Testing the textbook uncertainty estimate for a Coulomb-plus-quadratic potential in three dimensions

(a) A particle in three dimensions has H = −∇² + V with V = 2r² − 2/r (ħ²/2m = 1). E₀ is its lowest energy with angular momentum ℓ = 1. The kinetic energy here is at least (25/4)/⟨r²⟩. Let C be the minimum over s > 0 of F = 25/(4s²) + V(s). Prove or refute the claim E₀ ≥ C.
(b) As in (a), with V = 9r² − 2/r.

Bounds, including those on C, are rounded outwards (lower ones down, upper ones up). Gaps and percentages come from the rounded numbers as printed.

(a) Writing ψ = rYf(r), with Y a spherical harmonic, makes f a radial function in 5 dimensions, with ∇²f = f″ + 4f′/r and weight r⁴.

Jensen's inequality would settle it if V were convex in r², but −2/r is concave in it. Here F = 2s² − 2/s + 25/(4s²), and
  s²(F − 11/2) = 2s⁴ − 11s²/2 − 2s + 25/4 = 2(s² − 19/12)² + (5/6)(s − 6/5)² + 13/360 ≥ 0
while F(5/4) = 25/8 − 8/5 + 4 = 221/40 = 5.525. So C is at most that, and at least 11/2 = 5.5.

The state f = e^(−a²r²/2) has ⟨rⁿ⁺²⟩/⟨rⁿ⟩ = (n + 5)/(2a²) and ⟨r⟩ = 8/(3√π·a), and kinetic energy 5a²/2. So ⟨H⟩ = 5a²/2 + 5/a² − 8a/(3√π), which has a minimum near a = 1.27, and a = 4/3 gives E₀ ≤ 40/9 + 45/16 − 32/(9√π) < 5.251. That is less than C, so the claim is false.

A valid lower bound. For real W(r), integrating ‖f′ + Wf‖² by parts gives H = A†A + U, with A = d/dr + W and U = V + div W − W², where div W = W′ + 4W/r (it is enough to treat f that vanish near r = 0). As A†A ≥ 0, E₀ ≥ inf U, and a number lies under U if the difference can be written with no negative term. With W = br + a, U = (2 − b²)r² − 2abr + 5b − a² + (4a − 2)/r, and inf U is largest near a = 0.500 and b = 1.23. For W = 31r/25 + 1/2,
  div W = 31/5 + 2/r and W² = 961r²/625 + 31r/25 + 1/4
  U = 289r²/625 − 31r/25 + 119/20
  U − 14793/2890 = 289r²/625 − 31r/25 + 961/1156 = (289/625)(r − 775/578)² ≥ 0
so E₀ ≥ 14793/2890 > 5.118.

So 5.118 ≤ E₀ ≤ 5.251, a gap of 3.3% of the kinetic energy (4.06). Numerically (uncertified) E₀ ≈ 5.2055. On the same scale the lower bound misses it by 2.2%, and the upper by 1.1%. C ≈ 5.5246 lies above the numerical E₀ by 7.9% of that scale.

(b) Jensen's inequality would settle it if V were convex in r², but −2/r is concave in it. Here F = 9s² − 2/s + 25/(4s²), and
  s²(F − 51/4) = 9s⁴ − 51s²/4 − 2s + 25/4 = (s − 7/8)²(9s² + 63s/4 + 443/64) + (s − 249/256)² + 287/65536 ≥ 0
while F(7/8) = 441/64 − 16/7 + 400/49 = 40041/3136 < 12.769. So C is at most that, and at least 51/4 = 12.75.

The state f = e^(−a²r²/2) has ⟨rⁿ⁺²⟩/⟨rⁿ⟩ = (n + 5)/(2a²) and ⟨r⟩ = 8/(3√π·a), and kinetic energy 5a²/2. So ⟨H⟩ = 5a²/2 + 45/(2a²) − 8a/(3√π), which has a minimum near a = 1.81, and a = 7/4 gives E₀ ≤ 245/32 + 360/49 − 14/(3√π) < 12.371. That is less than C, so the claim is false.

A valid lower bound. With W = br + a, U = (9 − b²)r² − 2abr + 5b − a² + (4a − 2)/r, and inf U is largest near a = 0.500 and b = 2.73. For W = 11r/4 + 1/2,
  div W = 55/4 + 2/r and W² = 121r²/16 + 11r/4 + 1/4
  U = 23r²/16 − 11r/4 + 27/2
  U − 1121/92 = 23r²/16 − 11r/4 + 121/92 = (23/16)(r − 22/23)² ≥ 0
so E₀ ≥ 1121/92 > 12.184.

So 12.184 ≤ E₀ ≤ 12.371, a gap of 2.3% of the kinetic energy (8.23). Numerically (uncertified) E₀ ≈ 12.3194. On the same scale the lower bound misses it by 1.6%, and the upper by 0.63%. C ≈ 12.7676 lies above the numerical E₀ by 5.4% of that scale.